Closed-form bounds for an acyclic C₁₁H₁₃ non-Kekulé triradical in the Hubbard model

The molecule is C₁₁H₁₃, with the SMILES [CH2]C(=C)C(C([CH2])=C)=C([CH2])C=C. Its 11 carbons, numbered in that order, have one π orbital each, and the 10 bonds are 1–2–3, 4–5–6, 8–9, 10–11, 2–4, 4–8, 5–7 and 8–10. The Hamiltonian is H = −t Σ hᵢⱼ + U Σ nᵢ↑nᵢ↓, where hᵢⱼ = Σσ (c†ᵢσ cⱼσ + h.c.) hops along a bond. Here t = 1 and U = 2, so energies are in units of t.

We bracket E₀, the lowest energy of this finite lattice model with 11 π electrons, from the bond graph and its spectrum. Working figures are rounded, while bounds come from interval arithmetic.

Bounds are rounded outwards (lower ones down, upper ones up), and working figures to the nearest. Gaps and percentages come from the printed bounds, and a percentage after “at least” is rounded down.

The graph is bipartite, with the seven atoms 1, 3, 4, 6, 7, 9 and 10 on one sublattice and four on the other, so by Lieb's theorem the ground state has spin 3/2. Its adjacency matrix A has three zero eigenvalues, and the others are ±x, where y = x² solves y⁴ − 10y³ + 32y² − 38y + 12 = 0. So x = 2.25525, 1.55821, 1.41421 and 0.69704. Dropping the repulsion gives E₀ ≥ −2Σx ≥ −11.850.

At half filling the repulsion equals Σ(nᵢ − 1)². Give each atom all of its repulsion and half of each hop. Its d neighbours act as one orbital with hopping √d/2, so that star's lowest energy is 0.5 − √(0.25 + d). With six of degree 1, one of degree 2 and four of degree 3, E₀ ≥ −6×0.6181 − 1.0000 − 4×1.3028 = −9.9198.

Langer and Mattis's bound splits H − 5.5 by spin, into two copies of Tσ + 0.5Σsᵢ(nᵢσ − ½), where Tσ is one spin's hopping and sᵢ = 2nᵢ,−σ − 1 = ±1 is conserved. With s the diagonal matrix of those signs, each is at least −½tr√(A² + 0.25 − 0.5(As + sA)). Changing sign on one sublattice reverses only the last term, so by concavity it can be dropped:
E₀ ≥ 5.5 − tr√(A² + 0.25) ≈ 5.5 − 2(2.3100 + 1.6365 + 1.5000 + 0.8578) − 3×0.5 = −8.6086, and the certified bound is E₀ ≥ −8.609.

Counting closed walks avoids the eigenvalues. From tr A² = 20, Jensen's inequality gives E₀ ≥ 5.5 − 11√(20/11 + 0.25) ≥ −10.320. The graph has 10 bonds, 13 two-bond paths, 14 three-bond paths and four three-armed stars, so tr A⁴ = 2×10 + 4×13 = 72 and tr A⁶ = 2×10 + 12×13 + 6×14 + 12×4 = 308. The Gauss rule with these moments of y = x² has nodes at the roots of 98y² − 487y + 244, 0.5653 and 4.4040, with weights 7.4099 and 3.5901. It can only overestimate √(y + 0.25), whose fourth derivative is negative, so E₀ ≥ −8.936, which recovers 81% of the 1.711 that Jensen lost.

For upper bounds, let the two spins fill the negative levels of −A with opposite staggered potentials ±Δ. At Δ = 0.6, with ω = √(x² + Δ²), each eigenvalue ±x contributes −x²/ω to the hopping energy and Δ/ω to the total staggered moment.

x | eigenvalues | ω | x²/ω | Δ/ω
2.25525 | 2 | 2.3337 | 2.1794 | 0.2571
1.55821 | 2 | 1.6697 | 1.4542 | 0.3593
1.41421 | 2 | 1.5362 | 1.3019 | 0.3906
0.69704 | 2 | 0.9197 | 0.5283 | 0.6524
0.00000 | 3 | 0.6000 | 0.0000 | 1.0000

The hopping energy is −10.9276, and the moment per atom is m = 0.57444. Each atom's double occupancy is (1 − mᵢ²)/4, and uneven moments only lower the total, so this spin-density wave's repulsion is at most 5.5(1 − m²) ≈ 3.6851, and E₀ ≤ −7.242. A self-consistent unrestricted determinant reaches −7.414, with |n↑ − n↓| = 0.73 (1, 3, 6, 7), 0.65 (9), 0.46 (11), 0.45 (4), 0.32 (10) and 0.29 (2, 5, 8) on the atoms in brackets.

A product of singlets puts the two-electron ground state on 2–4, 5–7, 8–9 and 10–11 (1 − √5 = −1.2361 each), and leaves one electron on each of atoms 1, 3 and 6. The other six bonds average to zero, so E₀ ≤ −4.944.

With the unrestricted determinant, −8.609 ≤ E₀ ≤ −7.414, a gap of 16% of that state's binding energy from separate atoms. A Lanczos vector over 108,900 determinants reaches −7.948, so at least 44% of that gap is on the upper side. The ground state is also a trial state at any other U′, with energy E₀ + (U′ − 2)D, where D = Σ⟨nᵢ↑nᵢ↓⟩. Langer and Mattis's bound is −11.850 at U′ = 0 and −6.146 at U′ = 4.5, so (−6.146 + 7.948)/2.5 ≤ D ≤ (−7.948 + 11.850)/2. The mean double occupancy D/11 therefore lies between 0.065 and 0.178.